Where Temple's bound loses for ¹A₁, ³B₂ and ¹B₂ in He₂H₂⁴⁺ (R × 3R/2 rectangle, R = 1.5 bohr)

Two electrons move in the continuum around fixed nuclei: He(1), H(1), H(2) and He(2) go round a rectangle, whose side He(1)–H(1) is R and whose side H(1)–H(2) is 3R/2, where R = 1.5. In atomic units Ĥ = h₁ + h₂ + 1/r₁₂, with h = −∇²/2 − 2/r_He(1) − 1/r_H(1) − 1/r_H(2) − 2/r_He(2). Energies omit the nuclear repulsion, 2·2/1.5 + 1/2.25 + 4/2.25 + 2·2/2.704 ≈ 6.368. The point group is C2v, with He(1) at (0, −1.13, −0.50), H(1) at (0, −1.13, 1.00), H(2) at (0, 1.13, 1.00) and He(2) at (0, 1.13, −0.50). In each of the sectors ¹A₁ (totally symmetric), ³B₂ (transforming like y) and ¹B₂, the levels are E₀ ≤ E₁ ≤ …, with each multiplet counted once. How is a trial function's residual spread over kinetic energy, and what does weighting it gain?

Bounds are rounded outwards (lower ones and ρ down, upper ones up), and gaps and percentages come from the printed numbers. Gaps, w and w·m are rounded up, and shares of ‖r‖² down.

Certified lower bounds on the levels of h include −4.117 (1a₁), −3.822 (1b₂), −2.759 (2a₁) and −2.321 (2b₂). Their sums bound the levels of Ĥ, as the repulsion is positive. Bazley's projection, 1/r₁₂ ≥ (Q r₁₂ Q)⁻¹ with Q spanned by the pairs of 20 orbitals, restores part of it:

sector | some low configurations without repulsion | Bazley's E₀ ≥ | Bazley's E₁ ≥
¹A₁ | (1a₁)² −8.234, (1b₂)² −7.644, 1a₁ 2a₁ −6.876 | −7.599 | −6.823
³B₂ | 1a₁ 1b₂ −7.939, 1b₂ 2a₁ −6.581, 1a₁ 2b₂ −6.438 | −7.486 | −6.127
¹B₂ | 1a₁ 1b₂ −7.939, 1b₂ 2a₁ −6.581, 1a₁ 2b₂ −6.438 | −6.952 | −6.139

For a normalized ψ of K symmetrized correlated Gaussians, λ = ⟨Ĥ⟩ is an upper bound and r = (Ĥ − λ)ψ is the residual. If λ < ρ ≤ E₁, then (Ĥ − E₀)(Ĥ − ρ) ≥ 0, which gives Temple's E₀ ≥ λ − ‖r‖²/(ρ − λ). Even with half its kinetic energy, h is certified to stay above −6.9. So with T the electrons' kinetic energy and any s > 0, Ĥ + c ≥ (T + s)/2 for c = 13.8 + s/2. Dividing the product by Ĥ + c discounts the residual's short wavelengths, and gives the weighted bound E₀ ≥ λ − μ(ρ + c)/(ρ − λ) for a certified μ ≥ 2⟨r|(T + s)⁻¹|r⟩. Both norms are rounded up far enough to cover the rounding of λ.

Both norms come from m(t) = ⟨r|exp(−tT)|r⟩, in which kinetic energies above about 1/t are damped: ‖r‖² = m(0), and μ must be at least 2∫exp(−st)m(t)dt over t > 0. That integrand is convex, so trapezoids overestimate it, and any μ ≥ Σ w·m will do. The weight w is exp(−st) times the lengths of the intervals beside t, with 2/s for the unbounded one. Each sector's first table has m for several bases, and that sum for the largest, all rounded up. Its second compares some smaller bases' gaps with their error, estimated by the height δ of their λ above the best one.

¹A₁ has ρ = −6.823, s = 2 and c = 14.8:

t | m, K = 16 | m, K = 64 | m, K = 256 | w | w·m
0 | 2.00 | 0.497 | 0.0838 | 5.00×10⁻⁶ | 4.19×10⁻⁷
5×10⁻⁶ | not computed | not computed | 0.00371 | 2.00×10⁻⁵ | 7.42×10⁻⁸
2×10⁻⁵ | not computed | 0.0985 | 0.00140 | 9.50×10⁻⁵ | 1.33×10⁻⁷
0.0001 | not computed | 0.0349 | 0.000473 | 0.000480 | 2.28×10⁻⁷
0.0005 | 0.398 | 0.0132 | 0.000168 | 0.00190 | 3.20×10⁻⁷
0.002 | 0.197 | 0.00471 | 6.87×10⁻⁵ | 0.00947 | 6.51×10⁻⁷
0.01 | 0.0613 | 0.00138 | 2.30×10⁻⁵ | 0.0471 | 1.09×10⁻⁶
0.05 | 0.0138 | 0.000390 | 5.49×10⁻⁶ | 0.172 | 9.45×10⁻⁷
0.2 | 0.00275 | 7.41×10⁻⁵ | 8.62×10⁻⁷ | 0.637 | 5.50×10⁻⁷
1 | 0.000227 | 3.43×10⁻⁶ | 4.43×10⁻⁸ | 0.244 | 1.09×10⁻⁸

The sum is at most 4.43×10⁻⁶. With μ = 4.43×10⁻⁶ and λ = −7.5763577 the gap is 4.43×10⁻⁶·7.977/0.7533577 ≤ 0.0000470, against Temple's 0.0838/0.7533577 ≤ 0.112. So E₀ ∈ [−7.5764047, −7.5763577].

K | λ | δ | ‖r‖² | μ | Temple gap/δ | weighted gap/δ
1 | −7.146 | 0.430 | 8.53 | 0.711 | 61 | 41
2 | −7.440 | 0.136 | 8.06 | 0.243 | 96 | 23
4 | −7.513 | 0.0634 | 5.53 | 0.115 | 126 | 21
8 | −7.558 | 0.0184 | 3.77 | 0.0382 | 279 | 23
64 | −7.57624 | 0.000118 | 0.497 | 0.000287 | 5592 | 26

³B₂ has ρ = −6.127, s = 2 and c = 14.8:

t | m, K = 16 | m, K = 64 | m, K = 256 | w | w·m
0 | 1.72 | 0.345 | 0.0635 | 1.00×10⁻⁶ | 6.35×10⁻⁸
1×10⁻⁶ | not computed | not computed | 0.00353 | 5.00×10⁻⁶ | 1.77×10⁻⁸
5×10⁻⁶ | not computed | not computed | 0.00114 | 1.90×10⁻⁵ | 2.17×10⁻⁸
2×10⁻⁵ | not computed | 0.0321 | 0.000480 | 9.50×10⁻⁵ | 4.56×10⁻⁸
0.0001 | 0.516 | 0.0126 | 0.000191 | 0.000480 | 9.17×10⁻⁸
0.0005 | 0.161 | 0.00483 | 7.65×10⁻⁵ | 0.00190 | 1.46×10⁻⁷
0.002 | 0.0672 | 0.00185 | 3.25×10⁻⁵ | 0.00947 | 3.08×10⁻⁷
0.01 | 0.0215 | 0.000511 | 1.04×10⁻⁵ | 0.0471 | 4.90×10⁻⁷
0.05 | 0.00568 | 0.000127 | 2.44×10⁻⁶ | 0.172 | 4.20×10⁻⁷
0.2 | 0.00124 | 1.98×10⁻⁵ | 3.72×10⁻⁷ | 0.637 | 2.37×10⁻⁷
1 | 8.05×10⁻⁵ | 9.39×10⁻⁷ | 2.07×10⁻⁸ | 0.244 | 5.06×10⁻⁹

The sum is at most 1.85×10⁻⁶. With μ = 1.85×10⁻⁶ and λ = −7.4711829 the gap is 1.85×10⁻⁶·8.673/1.3441829 ≤ 0.0000120, against Temple's 0.0635/1.3441829 ≤ 0.0473. So E₀ ∈ [−7.4711949, −7.4711829].

K | λ | δ | ‖r‖² | μ | Temple gap/δ | weighted gap/δ
4 | −7.431 | 0.0402 | 5.59 | 0.0808 | 107 | 13
8 | −7.461 | 0.0102 | 2.97 | 0.0199 | 218 | 13
16 | −7.4694 | 0.00178 | 1.72 | 0.00416 | 720 | 15
32 | −7.47090 | 0.000283 | 0.819 | 0.000711 | 2153 | 16
64 | −7.471144 | 3.89×10⁻⁵ | 0.345 | 0.000102 | 6598 | 17

¹B₂ has ρ = −6.139, s = 2 and c = 14.8:

t | m, K = 16 | m, K = 64 | m, K = 256 | w | w·m
0 | 2.03 | 0.495 | 0.0833 | 5.00×10⁻⁶ | 4.17×10⁻⁷
5×10⁻⁶ | not computed | not computed | 0.00717 | 2.00×10⁻⁵ | 1.44×10⁻⁷
2×10⁻⁵ | not computed | not computed | 0.00288 | 9.50×10⁻⁵ | 2.74×10⁻⁷
0.0001 | not computed | 0.0383 | 0.000874 | 0.000480 | 4.20×10⁻⁷
0.0005 | 0.440 | 0.0140 | 0.000294 | 0.00190 | 5.59×10⁻⁷
0.002 | 0.189 | 0.00575 | 0.000120 | 0.00947 | 1.14×10⁻⁶
0.01 | 0.0620 | 0.00186 | 3.78×10⁻⁵ | 0.0471 | 1.79×10⁻⁶
0.05 | 0.0147 | 0.000453 | 8.23×10⁻⁶ | 0.172 | 1.42×10⁻⁶
0.2 | 0.00311 | 7.58×10⁻⁵ | 1.14×10⁻⁶ | 0.637 | 7.27×10⁻⁷
1 | 0.000213 | 4.02×10⁻⁶ | 5.23×10⁻⁸ | 0.244 | 1.28×10⁻⁸

The sum is at most 6.91×10⁻⁶. With μ = 6.91×10⁻⁶ and λ = −6.8424549 the gap is 6.91×10⁻⁶·8.661/0.7034549 ≤ 0.0000851, against Temple's 0.0833/0.7034549 ≤ 0.119. So E₀ ∈ [−6.8425400, −6.8424549].

K | λ | δ | ‖r‖² | μ | Temple gap/δ | weighted gap/δ
1 | −6.480 | 0.362 | 7.70 | 0.634 | 62 | 44
2 | −6.726 | 0.116 | 6.72 | 0.213 | 99 | 27
4 | −6.791 | 0.0515 | 4.77 | 0.0940 | 142 | 24
8 | −6.821 | 0.0215 | 2.91 | 0.0417 | 198 | 25
32 | −6.8414 | 0.00105 | 1.06 | 0.00232 | 1437 | 27

At most 2.72 m(t) of ‖r‖² can lie at kinetic energies T < 1/t, so the rest lies higher. That share is shown for the largest basis, using a lower bound on its ‖r‖². The table also gives the factors by which the error and the two norms fall as K grows, and the enclosure's width relative to the ionization energy (the ion's ground energy, from a separate trial function, less this level's upper bound: −4.114 + 7.576 = 3.462 for ¹A₁, −4.114 + 7.471 = 3.357 for ³B₂, −4.114 + 6.842 = 2.728 for ¹B₂).

sector | share of ‖r‖² | K | δ falls by | μ by | ‖r‖² by | width | seconds for the largest basis
¹A₁ | 1 − 2.72·0.00371/0.0837 ≥ 87% at T > 200000 | 4 → 64 | 537 | 401 | 11 | 0.0014% | 57
³B₂ | 1 − 2.72·0.00353/0.0633 ≥ 84% at T > 1000000 | 16 → 64 | 46 | 41 | 5.0 | 0.00036% | 59
¹B₂ | 1 − 2.72·0.00717/0.0832 ≥ 76% at T > 200000 | 4 → 32 | 49 | 41 | 4.5 | 0.0031% | 60